Two coupled potential curves

(a) A particle on the line with two internal states has H = −d²/dx² + [[V₁, C], [C, V₂]] (ħ²/2m = 1), with V₁ = x², V₂ = x² − 4x + 2 and C = 3x. Enclose its lowest energy E₀.
(b) As in (a), with V₂ = x² − 4x + 4.

Bounds are rounded outwards (lower ones down, upper ones up). Gaps and percentages come from the rounded numbers as printed.

(a) Each channel obeys −d²/dx² ≥ W′ − W² with a W of its own. So with Uᵢ = Vᵢ + Wᵢ′ − Wᵢ², H ≥ E if U₁ > E and (U₁ − E)(U₂ − E) ≥ C² everywhere.

Take W₁ = W₂ = x/2 − 3/2, and E = −6. Then
  U₁ − E = 3x²/4 + 3x/2 + 17/4 = (3/4)(x + 1)² + 7/2
  U₂ − E = 3x²/4 − 5x/2 + 25/4
  (U₁ − E)(U₂ − E) − C² = 9x⁴/16 − 3x³/4 − 39x²/8 − 5x/4 + 425/16 = (9/16)(x² − 2x/3 − 16/3)² + (7/8)(x − 3)² + 43/16
so E₀ ≥ −6.

Take W₁ = x/2 − 5/4 and W₂ = 3x/4 − 2, and E = −23/4. Then
  U₁ − E = 3x²/4 + 5x/4 + 75/16 = (3/4)(x + 5/6)² + 25/6
  U₂ − E = 7x²/16 − x + 9/2
  (U₁ − E)(U₂ − E) − C² = 21x⁴/64 − 13x³/64 − 1235x²/256 + 15x/16 + 675/32 = (21/64)(x² − 13x/42 − 15/2)² + (25/768)(x − 9)² + 181x²/5376
so E₀ ≥ −23/4 = −5.75.

Upper bound. Put exp(−a(x − bᵢ)²/2) in channel i, with overlap exp(−a(b₁ − b₂)²/4). For a = 1, b₁ = 11/4 and b₂ = 11/4, the channels' energies are 1/2 + 1/2 + 121/16 = 137/16 and 1/2 + 1/2 − 23/16 = −7/16, and their coupling is 33/4. So E₀ ≤ 65/16 − √((9/2)² + 1089/16) = 65/16 − 3√157/4 < −5.3349.

So −5.7500 ≤ E₀ ≤ −5.3349, a gap of 42% of the height above the lower adiabatic curve's minimum (0.997). Numerically (uncertified) E₀ ≈ −5.33996. On the same scale the lower bounds −6.0000 and −5.7500 miss it by 66% and 41%, and the upper by 0.51%.

(b) Take W₁ = W₂ = x/2 − 3/2, and E = −9/2. Then
  U₁ − E = 3x²/4 + 3x/2 + 11/4 = (3/4)(x + 1)² + 2
  U₂ − E = 3x²/4 − 5x/2 + 27/4
  (U₁ − E)(U₂ − E) − C² = 9x⁴/16 − 3x³/4 − 45x²/8 + 13x/4 + 297/16 = (9/16)(x + 2)²(x − 8/3)² + (1/8)(x − 3)² + 23/16
so E₀ ≥ −9/2 = −4.5.

Take W₁ = x/2 − 1 and W₂ = 3x/4 − 2, and E = −13/3. Then
  U₁ − E = 3x²/4 + x + 23/6 = (3/4)(x + 2/3)² + 7/2
  U₂ − E = 7x²/16 − x + 61/12
  (U₁ − E)(U₂ − E) − C² = 21x⁴/64 − 5x³/16 − 433x²/96 + 5x/4 + 1403/72 = (21/64)(x² − 10x/21 − 22/3)² + (51/224)(x − 350/153)² + 4765/7344
so E₀ ≥ −13/3 > −4.334.

For a = 1, b₁ = 11/4 and b₂ = 11/4, the channels' energies are 1/2 + 1/2 + 121/16 = 137/16 and 1/2 + 1/2 + 9/16 = 25/16, and their coupling is 33/4. So E₀ ≤ 81/16 − √((7/2)² + 1089/16) = 81/16 − √1285/4 < −3.899.

So −4.334 ≤ E₀ ≤ −3.899, a gap of 44% of the height above the lower adiabatic curve's minimum (0.986). Numerically (uncertified) E₀ ≈ −3.9138. On the same scale the lower bounds −4.500 and −4.334 miss it by 59% and 43%, and the upper by 1.5%.